Barta's bound for the XXZ model on a 15-site fragment of the triangular lattice

For 15 spins 1/2, H = Σ (−SᵢˣSⱼˣ − SᵢʸSⱼʸ − 0.5 SᵢᶻSⱼᶻ) over 24 bonds: 1–2, 1–3, 2–3, 3–5, 3–6, 4–5, 4–8, 4–9, 5–6, 5–9, 5–10, 6–10, 7–8, 7–11, 8–9, 8–11, 9–10, 9–12, 10–12, 10–13, 12–13, 13–14, 13–15, 14–15. Bound the lowest energy E with total Sᶻ = 1/2, and the step from E to the lowest energy with Sᶻ = 3/2.

Bounds are rounded outwards (lower ones down, upper ones up) unless marked “about”, and the stars' minima are rounded down. Errors and the step's range come from the printed bounds.

Every exchange element is −1/2, though the graph has odd loops, so E ≥ min Hψ/ψ for any ψ > 0 on the 6435 configurations with 7 spins down. If a counts antiparallel bonds, ψ = 1 has Hψ/ψ = −3 − 0.25a. As a is at most 17 and averages 24×2×7×8/(15×14) = 64/5, −7.25 ≤ E ≤ −6.200.

Take ψ = tᵃ with t = 1.05. Exchanging an antiparallel bond's spins adds −½t^(the change in a) to the diagonal energy. The worst configuration at each a:
a | configurations | down spins of the worst | Hψ/ψ
17 | 126 | {1,5,6,7,8,12,14} | 1.25 − ½(5 + 4t⁻¹ + 7t⁻² + t⁻³) ≥ −6.762
16 | 426 | {1,4,5,6,7,12,14} | 1 − ½(t + 9 + 3t⁻¹ + 3t⁻²) ≥ −6.815
15 | 1092 | {1,6…10,14} | 0.75 − ½(3t + 12) ≥ −6.825
14 | 1122 | {1,4,5,7,9,10,14} | 0.5 − ½(t³ + 2t² + 3t + 7 + t⁻²) ≥ −6.710
13 | 912 | {1,6,7,8,10,12,13} | 0.25 − ½(t⁴ + 5t² + 2t + 3 + t⁻¹ + t⁻²) ≥ −6.594
12 | 1038 | {1,2,7,8,10,12,13} | −½(t⁴ + 6t² + t + 2 + t⁻¹ + t⁻²) ≥ −6.370
11 | 744 | {1,6,7,10,11,12,13} | −0.25 − ½(3t⁴ + 5t² + t + 2) ≥ −6.355
10 | 444 | {1,2,7,10,11,12,13} | −0.5 − ½(2t⁴ + 8t²) ≥ −6.126
9 | 288 | {1,2,4,7,8,9,12} | −0.75 − ½(3t⁴ + t³ + 4t² + 1) ≥ −5.858
8 | 135 | {1,4,5,6,9,10,12} | −1 − ½(2t⁵ + 3t³ + t + 1 + t⁻²) ≥ −5.492
7 | 72 | {4…10} | −1.25 − ½(2t⁵ + t⁴ + t³ + 2t² + 1) ≥ −5.316
6 | 30 | {3,4,5,6,9,10,12} | −1.5 − ½(2t⁵ + 2t³ + 2t²) ≥ −5.037
5 | 6 | {1,2,3,6,7,8,11} | −1.75 − ½(2t⁵ + t⁴ + t³ + t²) ≥ −4.765
So E ≥ −6.825. Raising t worsens the row a = 15, and lowering it a = 16. Numerically, those values of a hold 31% and 15% of the true state's weight.

For comparison, a star of d bonds with Sᶻ = m has its lowest level at −Δ/4 − ½√((d+1)²/4 + (Δ² − 1)m²) if |m| ≤ (d − 1)/2, where Δ = −0.5 is the zz coupling. Its polarized states, at Δd/4, lie higher. H is half the sum of the stars of 2, 3, 4 and 5 bonds around every site, with the minima 0.125 − ½√(1.5² − 0.75×0.5²), 0.125 − 4/4, 0.125 − ½√(2.5² − 0.75×0.5²) and 0.125 − 6/4, so E ≥ ½(−6×0.594 − 3×0.875 − 3×1.107 − 3×1.375) = −6.8175.

The eigenvector certifies −6.42095 ≤ E ≤ −6.42094. Barta's and Rayleigh's bounds, each optimized, with parameters counted after symmetry and errors relative to that upper end:
  tᵃ (1 parameter): −6.822 (6.2%) and −6.335 (1.3%)
  a factor per bond and site (10 parameters, 0.1 s): −6.659 (3.7%) and −6.399 (0.34%)
  + pairs at distance 2 (17 parameters, 0.2 s): −6.506 (1.3%) and −6.4197 (0.019%)
  + all pairs (22 parameters, 0.2 s): −6.450 (0.45%) and −6.42075 (0.0030%)
Rayleigh's best t is about 1.121, and at its unrounded value Barta's bound is about −7.3.

With 6 spins down, such functions give [−6.337, −6.30174]. So by them alone the step lies between −6.337 + 6.42075 = 0.08375 and −6.30174 + 6.45 = 0.14826. That sector's eigenvector certifies [−6.30196, −6.30195], and the two eigenvectors narrow the difference to [0.11898, 0.119].